Casimir inequalities for a spin-½ Heisenberg strip with three sites, five squares and one pendant spin per cell

Each cell n ∈ ℤ has spins aₙ, bₙ and cₙ of length ½ (ħ = 1), and

H = Σₙ [3 (aₙ·bₙ + cₙ·cₙ₊₁) + 2 (aₙ·cₙ + cₙ·aₙ₊₂ + aₙ·aₙ₊₁)].

Bound the ground-state energy per cell, e, in exact rationals by adding angular momenta.

Bounds and percentage ranges are rounded outwards (lower ends down, upper ends up). The gap and percentages come from the printed bounds.

Averaged over n, let x = ⟨aₙ·bₙ⟩, y = ⟨aₙ·cₙ + cₙ·aₙ₊₂⟩/2, z = ⟨aₙ·aₙ₊₁⟩ and u = ⟨cₙ·cₙ₊₁⟩, so that e = 3x + 4y + 2z + 3u. A block here is two groups of spins, with one coupling inside each and one between them. The pairs in a group of total length A add up to [A(A + 1) − Σs(s + 1)]/2, and groups of lengths A ≥ B have a scalar product in [−B(A + 1), AB]. A block's lowest level, averaged over its images under the lattice's symmetries, is a linear inequality on the means, and a linear program combines these.

Single bonds give x ≥ −3/4, y ≥ −3/4, z ≥ −3/4 and u ≥ −3/4, so e ≥ −9/4 − 3 − 3/2 − 9/4 = −9.

Blocks of three spins:
- a₁·(b₁ + c₁) ≥ −½×(1 + 1), so x + y ≥ −1 (the last optimum had −3/2).
- a₁·(b₁ + a₂) ≥ −½×(1 + 1), so x + z ≥ −1 (was −3/2).
- c₁·(a₁ + a₃) ≥ −½×(1 + 1), so y ≥ −1/2 (was −3/4).
- c₂·(c₁ + c₃) ≥ −½×(1 + 1), so u ≥ −1/2 (was −3/4).
Then e = (x + y) + 2(x + z) + 3y + 3u ≥ −1 − 2 − 3/2 − 3/2 = −6. An optimal point is x = −1/2, y = −1/2, z = −1/2, u = −1/2.

Blocks of four spins:
- a₃·(c₁ + b₃ + c₃) ≥ −½×(3/2 + 1), so x + 2y ≥ −5/4 (was −3/2).
- a₂·(a₁ + b₂ + a₃) ≥ −½×(3/2 + 1), so x + 2z ≥ −5/4 (was −3/2).
Then e = 2(x + 2y) + (x + 2z) + 3u ≥ −5/2 − 5/4 − 3/2 = −21/4 = −5.25. An optimal point is x = −3/4, y = −1/4, z = −1/4, u = −1/2. Such blocks of five or six gain nothing in x, y, z and u alone.

All two-group blocks of up to six among nine consecutive spins (ordered a₁, b₁, c₁, a₂, …), with 18 unknowns, stay at −21/4.

From above, take products of blocks in which two groups at full length are coupled to their least total spin. The projection theorem gives the moments, and a bond between blocks has their product. Periods of 1, 2 and 3 cells were searched.
- Single spins, repeated every two cells: point a₁, b₂, c₂ up and b₁, c₁, a₂ down. Then x = −1/4, y = −1/4, z = −1/4 and u = −1/4, so e ≤ −3.
- Pairs, repeated every two cells: couple a₁ with b₁ to a singlet, so that ⟨a₁·b₁⟩ = −3/4; likewise c₁ with c₂; likewise a₂ with b₂. Then x = −3/4, y = 0, z = 0 and u = (−3/4 + 0)/2 = −3/8, so e ≤ −27/8 = −3.375.
- Up to five spins: nothing lower was found.

Numerically, weighted clusters of 13 spins certify e ≥ −4.417 (1 s for the best cluster tried), and a matrix-product state of bond dimension 32 certifies e ≤ −4.270 (1 s). The gap between the rational bounds −21/4 and −27/8 is 1.88, about 44% of |e| ≈ 4.270. By the numerical bounds, the rational lower bound's own error is 44 to 53% of that gap.

The matrix-product state has x = −0.5644, y = −0.2454, z = −0.2125 and u = −0.3902 (uncertified). Its excess over −21/4 is the sum of each inequality's slack times its multiplier:

inequality | slack | multiplier | product
x + 2y ≥ −5/4 | 0.1948 | 2 | 0.3896
x + 2z ≥ −5/4 | 0.2606 | 1 | 0.2606
u ≥ −1/2 | 0.1098 | 3 | 0.3294

These products, from the rounded means, add up to 0.9796.

With coupling J on the x and u bonds, e = Jx + 4y + 2z + Ju. Other blocks then matter too, and give y + z ≥ −3/4, 2y + u ≥ −5/4, 2y + z ≥ −5/4, y + u ≥ −3/4, x + 2y + z ≥ −3/2 and x + 2y + 2z ≥ −7/4.

J | optimal x, y, z, u | e ≥
0 to 4/3 | −1/4, −1/2, −1/4, −1/4 | −5/2 − (1/2)J
4/3 to 8 | −3/4, −1/4, −1/4, −1/2 | −3/2 − (5/4)J